First hole band in a continuum model of alternately twisted trilayer WSe₂ at 2.5°, with a 20 meV bias

Take a moiré period of 7.6 nm and a mass of 0.43 mₑ, rounded so that a wave p = (h, j), in reciprocal vectors 60° apart, costs 81|p|² = 81(h² + hj + j²) meV. Summing over g = (1, 0), (−1, 1), (0, −1), and with illustrative couplings, one valley's holes see −42 Σ cos(g·r + 90°) + 10 in layer 1, −84 Σ cos(g·r − 90°) in layer 2 and −42 Σ cos(g·r + 90°) − 10 in layer 3. Tunnelling out of layer 2 multiplies by −6 Σ exp(iq·r), over q = (−1/3, −1/3), (2/3, −1/3), (−1/3, 2/3). Bloch vector k has p = k + G + K in layers 1 and 3 and k + G − K in layer 2, with K = (1/3, 1/3). G is any reciprocal vector. With bands E₁(k) ≤ E₂(k) ≤ …, bound the first one's width W and the gap Δ = min E₂ − max E₁, and test whether the band is topological.

Bounds not marked as approximate are rounded outwards (lower ones down, upper ones up), scaled squared distances up and margins down. Percentages and bounds on W and Δ come from the printed numbers.

The potential is at least −218.3 and the tunnelling at most 25.5 in norm, so H ≥ 81|p|² − 243.8. Using that on the waves beyond a cutoff, in the Schur complement, gives a lower matrix to set against Ritz's. At Γ and ±K, combine each wave with its turns by 120°, which takes (1, 0) to (−1, 1), and by 240°, weighted by 1, ωᵐ and ω²ᵐ, with ω = exp(2πi/3). H conserves this rotation index m, and the waves with |p|² ≤ 1/3 give these small matrices:

k | m | layer: diagonal entry | size of coupling | lowest level ≤ | with more waves
Γ | 0 | 1: 27 + 10 − 42 cos 90° = 37; 2: 27 − 84 cos 90° = 27; 3: 27 − 10 − 42 cos 90° = 17 | 12, 12 | 7.303 | [−7.410, −7.409]
Γ | 1 | 1: 27 + 10 − 42 cos 210° ≈ 73.373; 2: 27 − 84 cos 210° ≈ 99.746; 3: 27 − 10 − 42 cos 210° ≈ 53.373 | 6, 6 | 52.581 | [4.509, 4.510]
Γ | 2 | 1: 27 + 10 − 42 cos 330° ≈ 0.627; 2: 27 − 84 cos 330° ≈ −45.746; 3: 27 − 10 − 42 cos 330° ≈ −19.373 | 6, 6 | −47.758 | [−96.892, −96.891]
K | 0 | 1: 27 + 10 − 42 cos 90° = 37; 2: 0; 3: 27 − 10 − 42 cos 90° = 17 | 6√3, 6√3 | −6.963 | [−97.724, −97.723]
K | 1 | 1: 27 + 10 − 42 cos 330° ≈ 0.627; 3: 27 − 10 − 42 cos 330° ≈ −19.373 | 0 | −19.373 | [−35.934, −35.933]
K | 2 | 1: 27 + 10 − 42 cos 210° ≈ 73.3731; 3: 27 − 10 − 42 cos 210° ≈ 53.3731 | 0 | 53.374 | [8.837, 8.838]
−K | 0 | 1: 10; 2: 27 − 84 cos 90° = 27; 3: −10 | 6√3, 6√3 | −13.053 | [−41.338, −41.337]
−K | 1 | 2: 27 − 84 cos 330° ≈ −45.746 | – | −45.746 | [−96.868, −96.867]
−K | 2 | 2: 27 − 84 cos 210° ≈ 99.7461 | – | 99.747 | [6.382, 6.383]

In the whole zone |k| ≤ 1/√3, and one lower matrix serves for all levels below −34 if the omitted waves lie higher:

waves | omitted waves at least | upper − lower for E₁ and E₂ at the corners
36 | 81(√(13/3) − 1/√3)² − 243.8 ≈ −60 | no bound
63 | 81(√(19/3) − 1/√3)² − 243.8 ≈ 61 | up to about 7.1
108 | 81(√(31/3) − 1/√3)² − 243.8 ≈ 320 | up to about 0.12
162 | 81(√(49/3) − 1/√3)² − 243.8 ≈ 728 | up to about 0.0012
270 | 81(√(76/3) − 1/√3)² − 243.8 ≈ 1364 | up to about 9.9×10⁻⁷

The rotations and a mirror with complex conjugation leave 1/6 of the zone, a triangle with corners Γ = (0, 0), K′ = (2/3, −1/3) and K = (1/3, 1/3) (K′ is equivalent to −K). Cut it into cells, and let μ ≤ E₁ be the lower matrix's least eigenvalue. For any point c, μ − 81|k − c|² is concave in k, so its least value at the corners bounds the whole cell. With rounded entries, four triangles give E₁ ≥ −102.587:

corners | μ there | c | 81 × squared distance to c | least difference
Γ, (1/3, −1/6), (1/6, 1/6) | −96.892, −96.976, −97.265 | (0.17, 0.01) | 2.487, 2.352, 1.947 | −99.379
(1/6, 1/6), (1/3, −1/6), K | −97.265, −96.976, −97.724 | (0.33, 0.09) | 1.623, 5.268, 4.863 | −102.587
(1/3, −1/6), (1/2, 0), K | −96.976, −97.257, −97.724 | (0.33, 0.09) | 5.268, 1.758, 4.863 | −102.587
(1/3, −1/6), K′, (1/2, 0) | −96.976, −96.868, −97.257 | (0.5, −0.16) | 2.344, 2.344, 2.074 | −99.331

From above, freeze each cell's lowest state at its centre. Its energy is convex in k, so the corners prove E₁ ≤ −91.533:

corners | frozen state's energy there
Γ, (1/3, −1/6), (1/6, 1/6) | −94.566, −94.728, −94.904
(1/6, 1/6), (1/3, −1/6), K | −96.552, −91.538, −92.691
(1/3, −1/6), (1/2, 0), K | −91.533, −96.543, −92.696
(1/3, −1/6), K′, (1/2, 0) | −94.722, −94.536, −94.894

E₂ is bounded from below like E₁, after adding to the lower matrix a large multiple of the projector on the centre's lowest state, which has rank one. Conversely, E₁ ≤ −97.7233 at K, E₁ ≥ −96.8677 at K′ and E₂ ≤ −41.3376 at K′, so Δ ≤ 55.5301 and W ≥ 0.8556. The slack is the distance to that, as a share of it. Now bisect the worst cell repeatedly, each half keeping its parent's bound if that is better. Here the corner values and distances aren't rounded.

triangles, at most | min E₁ ≥ | max E₁ ≤ | min E₂ ≥ | W ≤ | slack | time
4 | −102.419 | −91.533 | −42.431 | 10.886 | 1172% | 2.4 s
16 | −98.771 | −95.515 | −41.339 | 3.256 | 281% | 11 s
64 | −97.733 | −96.692 | −41.339 | 1.041 | 22% | 27 s
256 | −97.7234 | −96.8666 | −41.3383 | 0.8568 | 0.14% | 93 s

So 0.8556 ≤ W ≤ 0.8568 and 55.5283 ≤ Δ ≤ 55.5301 meV. The band is isolated, with Δ/W ≥ 64, and has m = 2, 0 and 1 at Γ, K and −K. Up to sign, their sum is the Chern number modulo 3, so that is a multiple of 3, perhaps zero.

As the bias (half of which is added to layer 1, and half taken from the last layer) varies from its 20 meV, these are the lowest state's m and the least margin by which it lies below the next:

bias | Γ | K | −K
0 | 2, by 70 | 0, by 71 | 1, by 64
5 | 2, by 68 | 0, by 69 | 1, by 62
15 | 2, by 63 | 0, by 64 | 1, by 57
40 | 2, by 51 | 0, by 51 | 1, by 45
80 | 2, by 31 | 0, by 31 | 1, by 25